The order of levels in a quadratic potential with a 1/r⁴ core in three dimensions

(a) A particle in three dimensions has H = −∇² + V with V = 4r² + 1/(4r⁴) (ħ²/2m = 1). Let E(n, ℓ) be the level with n radial nodes and angular momentum ℓ ≥ 0. Place E(1, 0) among the nodeless levels E(0, ℓ).
(b) As in (a), with V = 4r² + 1/r⁴.

Bounds are rounded outwards (lower ones down, upper ones up). Percentages come from the rounded numbers as printed.

(a) Sector ℓ = 0. Here ∇²ψ = ψ″ + 2ψ′/r, with weight r². The isotonic potential V₀ = 4r² + 3/(4r²) has levels eₙ = 2(4n + 4). Since
  r⁴(V − V₀ + 3/5) = 3r⁴/5 − 3r²/4 + 1/4 = (3/5)(r² − 5/8)² + 1/64 ≥ 0
min–max gives E(1, 0) ≥ 16 − 3/5 = 77/5.

Take φ = r^(5/3) e^(−7r²/6) and the orthogonal χ = (r² − 19/14)φ. Matrix elements are taken as (g, Hh) = ∫(g′h′ + Vgh). Averaging over the normalized φ², ⟨rⁿ⁺²⟩/⟨rⁿ⟩ = (3n + 19)/14, so ⟨1/r⁴⟩ = 28/13, ⟨1/r²⟩ = 14/13, ⟨r²⟩ = 19/14, ⟨r⁴⟩ = 475/196 and ⟨r⁶⟩ = 14725/2744. Then
  (φ, Hφ) = ⟨85r²/9 − 70/9 + 25/(9r²) + 1/(4r⁴)⟩ = 1615/126 − 70/9 + 350/117 + 7/13 = 4679/546
  (φ, Hχ) = ⟨85r⁴/9 − 1061r²/42 + 50/3 − 887/(252r²) − 19/(56r⁴)⟩ = 40375/1764 − 20159/588 + 50/3 − 887/234 − 19/26 = 955/1274
  (χ, Hχ) = ⟨85r⁶/9 − 2693r⁴/63 + 12665r²/196 − 7727/252 + 1957/(441r²) + 361/(784r⁴)⟩ = 1251625/24696 − 1279175/12348 + 240635/2744 − 7727/252 + 3914/819 + 361/364 = 176409/17836
  ‖χ‖² = ⟨r⁴ − 19r²/7 + 361/196⟩ = 475/196 − 361/98 + 361/196 = 57/98
The Ritz values solve (E − 4679/546)(E − 58803/3458) = 912025/944034, so E(0, 0) ≤ 132655/10374 − √((21877/5187)² + 912025/944034) < 8.46 and E(1, 0) ≤ 132655/10374 + √((21877/5187)² + 912025/944034) < 17.12.

Sector ℓ = 2, where ψ = r²f(r) times a harmonic and the weight is r⁶. Take f = φ = e^(−r²), so that f′/φ = −2r. Averaging over the normalized φ², ⟨rⁿ⁺²⟩/⟨rⁿ⟩ = (n + 7)/4, so ⟨1/r⁴⟩ = 16/15 and ⟨r²⟩ = 7/4. Then
  kinetic = ⟨4r²⟩ = 7
  potential = ⟨4r² + 1/(4r⁴)⟩ = 7 + 4/15 = 109/15
and E(0, 2) ≤ 7 + 109/15 = 214/15 < 14.27.

Sector ℓ = 3, where ψ = r³f(r) times a harmonic and the weight is r⁸. Here H ≥ inf U with U = V + div W − W² and div W = W′ + 8W/r. For W = 79r/40,
  div W = 711/40 and W² = 6241r²/1600
  U = 159r²/1600 + 711/40 + 1/(4r⁴)
  r⁴(U − 901/50) = 159r⁶/1600 − 49r⁴/200 + 1/4 = (r² − 5/3)²(159r²/1600 + 69/800) + 11r²/960 + 1/96 ≥ 0
so E(0, 3) ≥ 901/50 = 18.02.

So E(0, 2) < E(1, 0) < E(0, 3), with 15.40 ≤ E(1, 0) ≤ 17.12, a width of 20% of its numerical height above E(0, 0). Numerically (uncertified), E(1, 0) ≈ 16.859, E(0, 0) ≈ 8.261, E(0, 2) ≈ 14.241 and E(0, 3) ≈ 18.111.

(b) Sector ℓ = 0. Here ∇²ψ = ψ″ + 2ψ′/r, with weight r². The isotonic potential V₀ = 4r² + 2/r² has levels eₙ = 2(4n + 5). Since
  r⁴(V − V₀ + 1) = r⁴ − 2r² + 1 = (r² − 1)² ≥ 0
min–max gives E(1, 0) ≥ 18 − 1 = 17.

Take φ = r^(5/2) e^(−5r²/4) and the orthogonal χ = (r² − 8/5)φ. Averaging over the normalized φ², ⟨rⁿ⁺²⟩/⟨rⁿ⟩ = (n + 8)/5, so ⟨1/r⁴⟩ = 25/24, ⟨1/r²⟩ = 5/6, ⟨r²⟩ = 8/5, ⟨r⁴⟩ = 16/5 and ⟨r⁶⟩ = 192/25. Then
  (φ, Hφ) = ⟨41r²/4 − 25/2 + 25/(4r²) + 1/r⁴⟩ = 82/5 − 25/2 + 125/24 + 25/24 = 203/20
  (φ, Hχ) = ⟨41r⁴/4 − 339r²/10 + 125/4 − 9/r² − 8/(5r⁴)⟩ = 164/5 − 1356/25 + 125/4 − 15/2 − 5/3 = 193/300
  (χ, Hχ) = ⟨41r⁶/4 − 553r⁴/10 + 10249r²/100 − 67 + 64/(5r²) + 64/(25r⁴)⟩ = 1968/25 − 4424/25 + 20498/125 − 67 + 32/3 + 8/3 = 4529/375
  ‖χ‖² = ⟨r⁴ − 16r²/5 + 64/25⟩ = 16/5 − 128/25 + 64/25 = 16/25
The Ritz values solve (E − 203/20)(E − 4529/240) = 37249/57600, so E(0, 0) ≤ 1393/96 − √((2093/480)² + 37249/57600) < 10.08 and E(1, 0) ≤ 1393/96 + √((2093/480)² + 37249/57600) < 18.95.

Sector ℓ = 2, where ψ = r²f(r) times a harmonic and the weight is r⁶. Take f = φ = √r·e^(−r²), so that f′/φ = 1/(2r) − 2r. Averaging over the normalized φ², ⟨rⁿ⁺²⟩/⟨rⁿ⟩ = (n + 8)/4, so ⟨1/r⁴⟩ = 2/3, ⟨1/r²⟩ = 2/3 and ⟨r²⟩ = 2. Then
  kinetic = ⟨4r² − 2 + 1/(4r²)⟩ = 8 − 2 + 1/6 = 37/6
  potential = ⟨4r² + 1/r⁴⟩ = 8 + 2/3 = 26/3
and E(0, 2) ≤ 37/6 + 26/3 = 89/6 < 14.84.

Sector ℓ = 4, where ψ = r⁴f(r) times a harmonic and the weight is r¹⁰. Here H ≥ inf U with U = V + div W − W² and div W = W′ + 10W/r. For W = 39r/20,
  div W = 429/20 and W² = 1521r²/400
  U = 79r²/400 + 429/20 + 1/r⁴
  r⁴(U − 552/25) = 79r⁶/400 − 63r⁴/100 + 1 = (79/400)r²(r² − 2)² + (4/25)(r² − 5/2)² + r²/100 ≥ 0
so E(0, 4) ≥ 552/25 = 22.08.

So E(0, 2) < E(1, 0) < E(0, 4), with 17.00 ≤ E(1, 0) ≤ 18.95, a width of 22% of its numerical height above E(0, 0). These bounds don't place E(0, 3). Numerically (uncertified), E(1, 0) ≈ 18.735, E(0, 0) ≈ 9.923, E(0, 2) ≈ 14.809, E(0, 3) ≈ 18.417 and E(0, 4) ≈ 22.244.